Classical spins with compass terms on the simple cubic lattice, with J₁, K₁, J₂ and J₃

The infinite simple cubic lattice consists of the integer points (x, y, z), with metric R² = x² + y² + z². Each site has a classical unit vector S in three dimensions, and each pair of class 1 has the energy J₁ S·S′ + K₁(n·S)(n·S′), each pair of class 2 has the energy J₂ S·S′ and each pair of class 3 has the energy J₃ S·S′. For the separation (x, y, z) from S to S′, n is the shortest integer vector along it.

class | R² | example | pairs per site
1 | 1 | (0,0,0) to (1,0,0) | 3
2 | 2 | (0,0,0) to (1,1,0) | 6
3 | 3 | (0,0,0) to (1,1,1) | 4

Bound the ground-state energy per site, E₀, for (J₁, K₁, J₂, J₃) = (3, 2, −1, 2), (1, −1, −3, −2), (−6, −4, −2, 1) and (−1, −4, 2, −2).

Lower bounds given as decimals are rounded down. Gaps come from the printed bounds.

The Luttinger–Tisza method relaxes |S| = 1 on every site to ⟨|S|²⟩ = 1 on average. The energy is then a quadratic form in Fourier modes, so E₀ ≥ min λ(k), where λ is the lowest eigenvalue of Λ = ½ Σ M e^(ik·r), summed over the separations r, with M the matrix of a bond S·MS′. Here k·r = ux + vy + wz. The nonzero upper entries are
Λ(x,x) = J₁(cos u + cos v + cos w) + K₁ cos u + 2J₂(cos u cos v + cos u cos w + cos v cos w) + 4J₃ cos u cos v cos w
Λ(y,y) = J₁(cos u + cos v + cos w) + K₁ cos v + 2J₂(cos u cos v + cos u cos w + cos v cos w) + 4J₃ cos u cos v cos w
Λ(z,z) = J₁(cos u + cos v + cos w) + K₁ cos w + 2J₂(cos u cos v + cos u cos w + cos v cos w) + 4J₃ cos u cos v cos w

Symmetric points of the zone, with some exact eigenvalues, are:
k₁ = (0°, 0°, 0°): 3J₁ + K₁ + 6J₂ + 4J₃ (×3)
k₂ = (180°, 0°, 0°): J₁ − K₁ − 2J₂ − 4J₃, J₁ + K₁ − 2J₂ − 4J₃ (×2)
k₃ = (180°, 180°, 0°): 4J₃ − J₁ − K₁ − 2J₂ (×2), K₁ + 4J₃ − J₁ − 2J₂
k₄ = (180°, 180°, 180°): 6J₂ − 3J₁ − K₁ − 4J₃ (×3)

For (3, 2, −1, 2), the largest singular value of M is 5 in class 1, 1 in class 2 and 2 in class 3, so term by term E₀ ≥ −3·5 − 6·1 − 4·2 = −29.
In floating point, λ = 13, −5, 5, −25 at the symmetric points. The least found is −25, at k₄. A grid of N steps along each reciprocal period misses at most B(2π/N)²/8, where B sums bounds on Λ's second derivatives in those phases. With B = 51, the grids N = 8, 64, 8192 (refined only where needed, in interval arithmetic) each have the least λ = −25, and so prove E₀ ≥ −29.0, −25.062, −25.0001.
Collinear spins with periods (1,1,0), (1,0,1), (0,1,1), pointing along [0,0,1] at (0,0,0); [0,0,−1] at (1,0,0), have energies per site, coupling by coupling, of (−9, −2, −6, −8) and E = −25. So −25.0001 ≤ E₀ ≤ −25. Relative to the size of the upper bound, the gaps were 16% (terms) and 0.00040% (Luttinger–Tisza, all from the grid and rounding).

For (1, −1, −3, −2), the largest singular value of M is 1 in class 1, 3 in class 2 and 2 in class 3, so term by term E₀ ≥ −3·1 − 6·3 − 4·2 = −29.
Here λ = −24, 14, −4, −12 at the symmetric points. The least found is −24, at k₁. With B = 63, the grids N = 8, 64, 8192 each have the least λ = −24, and so prove E₀ ≥ −28.9, −24.076, −24.0001.
Parallel spins along (1,0,0) have energies (3, −1, −18, −8) and E = −24. So −24.0001 ≤ E₀ ≤ −24. The gaps were 21% (terms) and 0.00042% (Luttinger–Tisza, all from the grid and rounding).

For (−6, −4, −2, 1), the largest singular value of M is 10 in class 1, 2 in class 2 and 1 in class 3, so term by term E₀ ≥ −3·10 − 6·2 − 4·1 = −46.
Here λ = −30, −10, 10, 6 at the symmetric points. The least found is −30, at k₁. With B = 66, the grids N = 8, 64, 8192 each have the least λ = −30, and so prove E₀ ≥ −35.1, −30.080, −30.0001.
Parallel spins along (0,1,0) have energies (−18, −4, −12, 4) and E = −30. So −30.0001 ≤ E₀ ≤ −30. The gaps were 53% (terms) and 0.00033% (Luttinger–Tisza, all from the grid and rounding).

For (−1, −4, 2, −2), the largest singular value of M is 5 in class 1, 2 in class 2 and 2 in class 3, so term by term E₀ ≥ −3·5 − 6·2 − 4·2 = −35.
Here λ = −3, −1, −15, 27 at the symmetric points. The least found is −15, at k₃. With B = 63, the grids N = 8, 64, 8192 each have the least λ = −15, and so prove E₀ ≥ −19.9, −15.076, −15.0001, in 0.2 s.
Collinear spins with periods (1,0,0), (0,1,1), (0,1,−1), pointing along [−1,0,0] at (0,0,0); [1,0,0] at (0,1,0), have energies (1, −4, −4, −8) and E = −15. So −15.0001 ≤ E₀ ≤ −15. The gaps were 133% (terms) and 0.00067% (Luttinger–Tisza, all from the grid and rounding).